Quantum bond vibrations in the dication of fluorenyl, C₁₃H₉²⁺

In a Su–Schrieffer–Heeger model without Coulomb terms, 11 π electrons in all, each of spin ½, move on 13 carbon atoms, bonded along 1–2–3–4–5–6–1, 4–13–8–9–10–11–12–13, 5–7–8. The one-electron matrix h has −t on each of the 15 bonds, and each t is the coordinate of its own untruncated oscillator, with the potential (t − 1)²/κ and the quantum ω. In units of an unstrained bond's hopping, κ = 0.5 and ω = 0.2. Enclose the ground energy E, counted from the free oscillators' zero-point energy.

Bounds are rounded outwards (lower ones down, upper ones up), and both terms of a bond's energy are rounded so as to lower it. The tables' gaps come from the printed numbers.

At t = 1, det(x + h) = (x − 1)(x + 1)(x² − 2)(x⁴ + x³ − 5x² − 3x + 4)(x⁵ − x⁴ − 6x³ + 4x² + 5x − 1). The occupied Hückel levels are −2.469, −1.891, −1.414, −1.293, −1.000, −0.705, the last singly, which give −16.839. A Lewis structure that doubles 2–3, 4–13, 5–6, 7–8, 9–10, at t = 1.5, gives E ≤ −5·2.5 = −12.5.

At any geometry the electrons' energy is at least −tr|X| − 2μ, with X = h − μ, and tr|X| ≤ tr(A + XA⁻¹X)/2 for every matrix A > 0. That is quadratic in the t's, so H lies above a set of softened harmonic oscillators. For μ = 0 and a diagonal A, each atom adds −A/2. A bond gains −ct², with c the mean of 1/A on its two atoms, and its ground energy is −c/(1 − κc) + (ω/2)(√(1 − κc) − 1).
A = 2, as in McClelland's bound, gives E ≥ −13·1 − 15(0.6667 + 0.0134) = −23.2015. Better, take A = 1.9 on the nine atoms with two bonds and 2.3 on the four atoms with three bonds:
six bonds of type 2–2: c = 10/19, 1 − κc = 14/19, energy −0.7143 − 0.0142
six bonds of type 2–3: c = 210/437, 1 − κc = 332/437, energy −0.6326 − 0.0129
three bonds of type 3–3: c = 10/23, 1 − κc = 18/23, energy −0.5556 − 0.0116
So E ≥ −(9·1.9 + 4·2.3)/2 − 6·0.7285 − 6·0.6455 − 3·0.5672 = −23.0956.

From above, relaxing the bonds to t = 1 + κp, with p the bond order, moves the levels to −3.11, −2.46, −1.83, −1.67, −1.32, −0.88, at an elastic cost of 2.414. From the unrounded levels, that determinant gives E ≤ −19.249, and mixing in states with one phonon and one electron–hole pair gives E ≤ −19.341 (20 ms). The tables give upper minus lower bound relative to the upper bound's gain over Hückel, here 2.502. The choice A = |X|, with μ at the Fermi level, makes the inequality exact at one geometry, but here μ lies on the half-filled level, so |X| is singular. The first two rows are worked above, and the last bound is a separate certificate with a full matrix A.
A | E ≥ | gap
a number | −23.2015 | 154%
by number of bonds | −23.0956 | 150%
optimized (8 ms) | −19.825 | 19%

The optimized A leaves frequencies of 0.59, 0.63, 0.63, 0.65, 0.67, 0.68, 0.72, 0.72, 0.75, 0.77, 0.80, 0.81, 0.82, 0.82, 0.86 times ω. Against the determinant it loses 0.576, 29% of that in the potential's minimum and 71% in zero-point energy, while the phonon admixture gains 0.092. Uncertified:
bonds | relaxed t | mean t in the lower bound
1–2, 10–11 | 1.31 | 1.31
1–6, 9–10 | 1.30 | 1.30
2–3, 11–12 | 1.32 | 1.31
3–4, 12–13 | 1.29 | 1.30
4–5, 8–13 | 1.20 | 1.21
4–13 | 1.22 | 1.21
5–6, 8–9 | 1.32 | 1.30
5–7, 7–8 | 1.25 | 1.25

one change | range of relaxed t | E ≥, optimized A | E ≤ | gap
ω = 0.03 | as above | −19.423 | −19.265 | 6.5%
ω = 0.3 | as above | −20.021 | −19.378 | 25%
ω = 0.5 | as above | −20.376 | −19.442 | 36%
ω = 1 | as above | −21.154 | −19.563 | 58%
κ = 0.1 | 1.04 to 1.06 | −17.504 | −17.343 | 32%
κ = 0.2 | 1.08 to 1.13 | −18.100 | −17.845 | 25%
κ = 0.3 | 1.12 to 1.19 | −18.682 | −18.345 | 22%
κ = 1.2 | 1.46 to 1.77 | −23.743 | −22.803 | 16%
κ = 1.5 | 1.56 to 1.97 | −25.419 | −24.280 | 15%